Bounds on Be₂Li⁹⁺ (line, R = 0.5 bohr) carried over from other molecules

Two electrons move in the continuum around fixed nuclei: Be(1), Li and Be(2) lie on a line in that order, with spacing R, where R = 0.5. In atomic units Ĥ = h₁ + h₂ + 1/r₁₂, with h = −∇²/2 − 4/r_Be(1) − 3/r_Li − 4/r_Be(2). Energies omit the nuclear repulsion, 2·12/0.5 + 16/1 = 64. The point group is D∞h, of whose rotations about the z axis only multiples of 45° are used to sort the states. How well do certified results for other charges and sizes bound the energy E of its lowest singlet and triplet, with no new integral?

Bounds are rounded outwards (lower ones down, upper ones up), with L/κ and its weighted sum rounded down. Percentages come from the printed numbers.

Let another molecule have the certified lower bound L, and fit on some of these centres when enlarged κ times. Scaling gives κT − ΣZ/r + 1/r₁₂ ≥ L/κ with its charges Z, where T is the kinetic energy. Averaging over equivalent placings shares those charges out. From a library of solved molecules of comparable charge and size, a linear program picks some, with weights w that use no more repulsion than Ĥ has (Σw ≤ 1), and leave a share t = 1 − Σwκ ≥ 0 of T. If charges totalling z are still missing, they and tT are bounded like a hydrogenic atom, which costs z²/t for singlets and 5z²/(8t) for triplets. Then E is at least Σ wL/κ less that cost. Each row names a molecule, its charges and the centres that it is put on, and κ is the first two centres' distance here over that in the molecule (rounded up if irrational).

singlets of diatomics | L | κ | Z at Be(1) | Z at Li | L/κ | w
BBe⁷⁺ (5, 4) on Li, Be(1) | −37.206 | 0.5/0.6 = 5/6 | 2 | 5 | −44.648 | 0.6
N₂¹²⁺ (7, 7) on Be(1), Be(2) | −65.942 | 1/0.8 = 1.25 | 7 | 0 | −52.754 | 0.4
weighted sum |  | 1 | 4 | 3 | −47.8904 | 1

No charge is missing, so E ≥ −47.8904.

singlets of up to three centres | L | κ | Z at Be(1) | Z at Li | L/κ | w
Li₂He⁶⁺ (3, 2, 3) on Be(1), Li, Be(2) | −21.890 | 0.5/0.6 = 5/6 | 3 | 2 | −26.268 | 2/7
Li₂He⁶⁺ (3, 2, 3) on Be(1), Li, Be(2) | −16.278 | 0.5/1 = 0.5 | 3 | 2 | −32.556 | 2/7
Be₂H⁷⁺ (4, 1, 4) on Be(1), Li, Be(2) | −28.360 | 0.5/0.5 = 1 | 4 | 1 | −28.360 | 1/7
C₃¹⁶⁺ (6, 6, 6) on Be(1), Li, Be(2) | −112.739 | 0.5/0.3 = 5/3 | 6 | 6 | −67.644 | 2/7
weighted sum |  | 1 | 4 | 3 | −40.1852 | 1

No charge is missing, so E ≥ −40.1852. From above, the library's best singlet trial function for this shape, that of Li₂He⁶⁺ (3, 2, 3) on Be(1), Li, Be(2), with κ = 5/6, has T ≤ 9.167, 1/r₁₂ ≤ 1.548 and Σ1/r ≥ 3.830 at Be(1)/Be(2) and 4.810 at Li, so E ≤ 9.167/(5/6)² + (1.548 − 8·3.830 − 3·4.810)/(5/6) ≤ −39.025.

triplets of diatomics | L | κ | Z at Be(1) | Z at Li | L/κ | w
BBe⁷⁺ (5, 4) on Li, Be(1) | −32.201 | 0.5/0.6 = 5/6 | 2 | 5 | −38.642 | 0.6
N₂¹²⁺ (7, 7) on Be(1), Be(2) | −65.329 | 1/0.8 = 1.25 | 7 | 0 | −52.264 | 0.4
weighted sum |  | 1 | 4 | 3 | −44.0908 | 1

No charge is missing, so E ≥ −44.0908.

triplets of up to three centres | L | κ | Z at Be(1) | Z at Li | L/κ | w
Li₂He⁶⁺ (3, 2, 3) on Be(1), Li, Be(2) | −20.056 | 0.5/0.6 = 5/6 | 3 | 2 | −24.068 | 0.3
Li₂He⁶⁺ (3, 2, 3) on Be(1), Li, Be(2) | −15.952 | 0.5/1 = 0.5 | 3 | 2 | −31.904 | 0.1
Be₂H⁷⁺ (4, 1, 4) on Be(1), Li, Be(2) | −26.906 | 0.5/0.5 = 1 | 4 | 1 | −26.906 | 0.2
B₃¹³⁺ (5, 5, 5) on Be(1), Li, Be(2) | −65.605 | 0.5/0.4 = 1.25 | 5 | 5 | −52.484 | 0.4
weighted sum |  | 1 | 4 | 3 | −36.7856 | 1

No charge is missing, so E ≥ −36.7856. From above, the library's best triplet trial function for this shape, that of Li₂He⁶⁺ (3, 2, 3) on Be(1), Li, Be(2), with κ = 5/6, has T ≤ 11.634, 1/r₁₂ ≤ 1.010 and Σ1/r ≥ 4.122 at Be(1)/Be(2) and 3.982 at Li, so E ≤ 11.634/(5/6)² + (1.010 − 8·4.122 − 3·3.982)/(5/6) ≤ −35.941.

Solving this system directly shows the losses. In brackets is each bound's distance from the direct upper bound, relative to the ionization energy (the ion's ground energy, from a separate trial function, less this level's upper bound: −20.729 + 39.294 = 18.565 for ¹Σg⁺, −20.729 + 36.180 = 15.451 for ³Σu⁺):

spin | direct enclosure | direct, without electron repulsion | carried lower bounds | carried upper bound
singlet | [−39.2943461, −39.2943238] | −41.460 (12%) | −47.8904 (46%), −40.1852 (4.8%) | −39.025 (1.5%)
triplet | [−36.1806391, −36.1806272] | −37.498 (8.5%) | −44.0908 (51%), −36.7856 (3.9%) | −35.941 (1.6%)

The carried bounds alone put the triplet at least 2.2394 above the singlet.